Density-matrix conditions for cyclooctatetraene in the Pariser–Parr–Pople model

The molecule is C₈H₈, with the SMILES C1=CC=CC=CC=C1. Its eight carbons, numbered in that order, have one π orbital each, and the eight bonds are 1–2–…–8 and 1–8. The Hamiltonian is H = −t Σ hᵢⱼ + U Σ nᵢ↑nᵢ↓ + Σ Vᵢⱼ(nᵢ − 1)(nⱼ − 1), where hᵢⱼ = Σσ (c†ᵢσ cⱼσ + h.c.) hops along a bond. Here t = 2.4 eV and U = 11.26 eV. The geometry is idealized as flat, with bonds of 1.4 Å and regular rings. The last sum has each pair of atoms once. At r Å apart, Vᵢⱼ is Ohno's form U/√(1 + (Ur/14.4)²) rounded to 0.01 eV, which at the shortest distances gives 7.59 eV at 1.40 Å, 4.99 eV at 2.59 Å and 3.98 eV at 3.38 Å.

We bound E₀, the lowest energy of this finite lattice model with eight π electrons and any spin, by minimizing ⟨H⟩ under conditions that every two-electron density matrix obeys. The dual solutions are verified in interval arithmetic.

Bounds are rounded outwards (lower ones down, upper ones up, after a tiny safety margin that can shift even round values). Gaps, gains and their percentages come from the printed numbers.

The Hückel levels are ±4.800, ±3.394 (twice) and 0 (twice) eV, so eight free electrons leave an open shell, with two in the two orbitals at 0 eV. The best determinant found, which breaks spin symmetry with |n↑ − n↓| up to 0.47, gives E₀ ≤ −15.799 eV and a Lanczos vector of spin 0 over 4900 determinants gives E₀ ≤ −16.778 eV, a correlation energy of 0.979 eV.

Averaged over spin rotations and the 16 permutations of the atoms that preserve H, the one- and two-electron density matrices have 100 distinct entries, which fix ⟨H⟩ and are tied by ⟨Σnᵢ⟩ = 8 and ⟨c†c(Σnᵢ − 8)⟩ = 0. Condition D asks for ⟨A†A⟩ ≥ 0 for every combination A of products cc, which gives blocks of 36 singlet and 28 triplet pairs. Alone, it lets all 28 electron pairs take the ground state of two electrons with the one-body terms divided by 7, after the products of charges are expanded. That energy is at least −7.7565 eV for a singlet and −7.6702 eV for a triplet, so E₀ ≥ 147.36 + 28×(−7.7565) = −69.8220 eV. This puts 4.09 electrons in one orbital.

Q does the same for c†c†, and G for c†c less a constant, with 64 charge and 64 spin operators. T1 and T2 ask for ⟨A†A + AA†⟩ ≥ 0 with A made of ccc or of c†cc, in which three-electron terms cancel; T2 has 512 spin-½ and 224 spin-3/2 operators. Symmetry splits the blocks further.

conditions | largest block | seconds | E₀ ≥ | gap/correlation energy
DQ | 12 | 0.1 | −43.201 | 2699%
DG | 16 | 0.2 | −17.170 | 40%
DQG | 16 | 0.3 | −17.104 | 33%
DQG + T1 | 42 | 0.9 | −16.894 | 12%
DQG + T2 terms within a bond | 16 | 0.3 | −17.104 | 33%
DQG + T2 terms on any two atoms | 44 | 0.6 | −17.093 | 32%
DQG + T1 + T2 | 128 | 6.9 | −16.834 | 5.7%

The optima found violate the missing conditions by these lowest eigenvalues, for A with a unit vector of coefficients over distinct products of spin orbitals.

optimum | Q (singlet, triplet) | G (charge, spin) | T1 (spin ½, 3/2) | T2 (spin ½, 3/2)
D | −1.9, −1.9 | −8.0, −12 | −2.8, −2.8 | −12, −12
DQ | imposed | −3.0, −2.2 | −0.50, −0.50 | −3.0, −2.2
DG | −0.052, −0.017 | imposed | −0.050, −0.044 | −0.056, −0.036
DQG | imposed | imposed | −0.020, −0.030 | −0.051, −0.021
DQG + T1 | imposed | imposed | imposed | −0.0043, −0.0065

A most violated T2 operator at the DQG optimum has 1%, 32% and 67% of its weight on one, two and three atoms. Of the 0.270 eV that T1 and T2 gain together, T1 alone brings 78% and T2 within bonds 0%. Taking one block out of DQG lowers its unrounded bound (in eV) by 21.937 for G's charge block, 0.405 for G's spin block, 0.027 for D's triplets, 0.027 for Q's triplets, 0.020 for D's singlets and 0.020 for Q's singlets. Some of the uncertified optimal moments compare with the symmetry-averaged trial state's as follows.

moment | DQ | DQG | all five | trial state
⟨n₁↑n₁↓⟩ | 0.000 | 0.151 | 0.160 | 0.163
⟨h₁₂⟩ | 0.000 | 1.131 | 1.135 | 1.138
⟨S₁·S₂⟩ | 0.000 | −0.278 | −0.267 | −0.264
natural occupation 3 | 1.000 | 1.921 | 1.925 | 1.927
natural occupation 4 | 1.000 | 1.000 | 1.000 | 1.000
natural occupation 5 | 1.000 | 1.000 | 1.000 | 1.000
natural occupation 6 | 1.000 | 0.080 | 0.075 | 0.074

As the electron number N varies, the first three rungs give these lower bounds.

N | best determinant | trial spin | E₀ ≤ | DQ | DG | DQG | last gap/correlation energy
6 | −14.241 | 0 | −15.411 | −25.317 | −15.678 | −15.636 | 19%
7 | −17.751 | 1/2 | −18.757 | −36.338 | −19.558 | −19.436 | 67%
8 | −15.799 | 0 | −16.778 | −43.201 | −17.170 | −17.104 | 33%
9 | −6.491 | 1/2 | −7.497 | −25.078 | −8.459 | −8.176 | 67%
10 | 8.279 | 0 | 7.109 | −2.797 | 6.578 | 6.884 | 19%